Moment hierarchy for the transverse-field Ising model on a modulated hyperkagome lattice, J = (0.5, 0.5, −0.3, 1), h = 0.6

Spins 1/2 with Pauli matrices X, Y, Z sit on an infinite hyperkagome lattice with a periodic pattern of couplings. Its 3D cell has six sites (A1 to A3, B1 to B3), and B3(0,1,0) is B3 shifted by (0,1,0) cells. Each cell's twelve bonds form four classes of equivalent bonds:
class 1, J₁ = 0.5: A1–B3(0,1,0), A2–B2, A3–B1 (making dimers)
class 2, J₂ = 0.5: A1–B2(0,0,−1), A2–B1(−1,0,0), A3–B3 (making dimers)
class 3, J₃ = −0.3: B1–B2(1,0,0), B1–B3, B2–B3(0,1,1) (making chains)
class 4, J₄ = 1: A1–A2, A1–A3, A2–A3 (making triangles)
At these couplings classes 1 and 2 are also equivalent to each other, but only symmetries that keep each class are used.
H = Σ J ZᵢZⱼ − h Σ Xᵢ counts each bond once, with h = 0.6. Bound the ground-state energy per site, e.

Bounds and proved ranges are rounded outwards (lower ends down, upper ends up). Gaps and percentages come from the printed numbers.

Let z₁, z₂, z₃, z₄ be the means of ⟨ZZ⟩ over each class and x(A), x(B) those of ⟨X⟩ over each letter's sites. Then e = 0.25 z₁ + 0.25 z₂ − 0.15 z₃ + 0.5 z₄ − 0.3 x(A) − 0.3 x(B). A site's X term anticommutes with its half of its bonds, of norm 1.5 at an A site and 0.8 at a B site. Their squares add, so e ≥ −(1/2)√(0.6² + 1.5²) − (1/2)√(0.6² + 0.8²) ≥ −1.3078.

Any state bounds e from above. These repeat a unit along the given cell vectors, perhaps with commuting or disjoint gates on top, so that interval arithmetic can evaluate them on the infinite lattice.
optimized unit | repeated by | e ≤
twelve unentangled spins | (1,1,1) (1,0,0) (0,1,−1) | −0.9383
twelve spins with 24 commuting gates exp(−iθSᶻSᶻ), one a bond, in local axes | (1,1,1) (1,0,0) (0,1,−1) | −0.9430
one 13-site and one 11-site cluster | (1,2,1) (1,1,−1) (1,0,1) | −0.9423
one 13-site and one 11-site cluster joined by two 4-site and three 3-site gates | (1,2,2) (1,0,0) (0,1,−1) | −0.9435

The matrix ⟨P†Q⟩ over any list of operators is positive semidefinite in every state. A ground state averaged over symmetries keeps its energy, so entries can be equated under translations and 3 point operations, and many vanish or coincide by spin symmetries and time reversal. Optimizing over the remaining entries, or moments, is a semidefinite program, whose dual certificate is verified in interval arithmetic. Lists are centred on A1 and B1, with 1 included, and reach is the sum of an operator's sites' distances from the centre, in bonds. For example, with A1, B3(0,1,0), B2(0,0,−1), A2 as sites 0 to 3, the matrix's real part includes
P \ Q | Z₀ | Z₁ | Z₂ | Z₃ | iY₀
Z₀ | 1 | z₁ | z₂ | z₄ | x(A)
Z₁ | z₁ | 1 | z₃ | ⟨Z₁Z₃⟩ | 0
Z₂ | z₂ | z₃ | 1 | ⟨Z₂Z₃⟩ | 0
Z₃ | z₄ | ⟨Z₁Z₃⟩ | ⟨Z₂Z₃⟩ | 1 | 0
iY₀ | x(A) | 0 | 0 | 0 | 1

rung | operators added (how many at each centre) | moments | e ≥ | relative gap to −0.9435 | seconds
1 | X, Y, Z to reach 1 (15+15); H's own bond strings to reach 1 (4+4) | 58 | −1.0324 | 9.4% | <0.1
2 | X, Y, Z to reach 2 (39+39); H's own bond strings to reach 4 (18+18) | 472 | −0.9852 | 4.4% | 0.2
3 | other Pauli strings on bonds to reach 2 (48+48) | 1198 | −0.9552 | 1.2% | 0.9
4 | products of spins two steps apart to reach 2 (108+108); three-spin products to reach 2 (162+162) | 3840 | −0.9488 | 0.56% | 20
Three-spin products live on connected triples.

Starting from rung 3's −0.9552, each group of operators is either dropped or extended by one shell, and the extensions' gains were used to choose rung 4:
operators | e ≥ if dropped | next reach (how many) | moments | e ≥ if extended
X, Y, Z | −0.9645 | 3 (87+87) | 2338 | −0.9544
H's own bond strings | −1.0059 | 5 (34+34) | 1764 | −0.9550
other Pauli strings on bonds | −0.9852 | 3 (112+112) | 2798 | −0.9526
products of spins two steps apart | absent | 2 (108+108) | 3134 | −0.9507
three-spin products | absent | 2 (162+162) | 3168 | −0.9499
Dropping H's own bond strings costs most, 0.0507 or 433% of that rung's gap. Of the extensions that were run, that of three-spin products gains most, 0.0053 or 45% of that rung's gap.

Rung 4 raises the −1.3078 found by hand to −0.9488, with a separate certificate that isn't printed. So −0.9488 ≤ e ≤ −0.9435, which is 0.0052 to 0.0105 below the unentangled state's −0.9383. Diagonalizing 12 sites with periods (1,1,1) (1,0,0) (0,1,−1) gives an uncertified −0.9435. Minimizing and maximizing a mean under rung 3 and e ≤ −0.9435 bounds it too.
symmetry-averaged mean | rung 4, uncertified | best trial state | proved range
z₁ | −0.784 | −0.809 | −0.887 to −0.631
z₂ | −0.784 | −0.809 | −0.887 to −0.631
z₃ | 0.798 | 0.833 | not run
z₄ | −0.318 | −0.317 | not run
x(A) | 0.479 | 0.446 | not run
x(B) | 0.448 | 0.406 | 0.286 to 0.638
ZZ on A1–B1 (2 steps) | 0.299 | not run | 0.073 to 0.534
ZZ on A1–B1(−1,0,0) (2 steps) | 0.299 | not run | 0.073 to 0.534
ZZ on A1–A2(1,0,0) (3 steps) | −0.307 | not run | −0.675 to 0.139
ZZ on A1–A2(0,1,0) (3 steps) | −0.307 | not run | not run
ZZ on A1–A1(1,0,0) (4 steps) | 0.253 | not run | not run

At other values of h, rung 3 and a state with commuting gates, its repeating unit and angles chosen afresh for each row, give these bounds, beside some of the rung's uncertified means:
h | e ≥ | e ≤ | relative gap | x(A) | x(B) | ZZ on A1–B1
0 | −0.8167 | −0.8166 | 0.012% | 0.00 | 0.00 | 0.33
0.2 | −0.8310 | −0.8306 | 0.048% | 0.16 | 0.13 | 0.33
0.4 | −0.8759 | −0.8728 | 0.36% | 0.33 | 0.29 | 0.32
0.8 | −1.0674 | −1.0415 | 2.5% | 0.63 | 0.63 | 0.28
1 | −1.2046 | −1.1670 | 3.2% | 0.73 | 0.75 | 0.22
1.4 | −1.5337 | −1.5163 | 1.1% | 0.87 | 0.91 | 0.10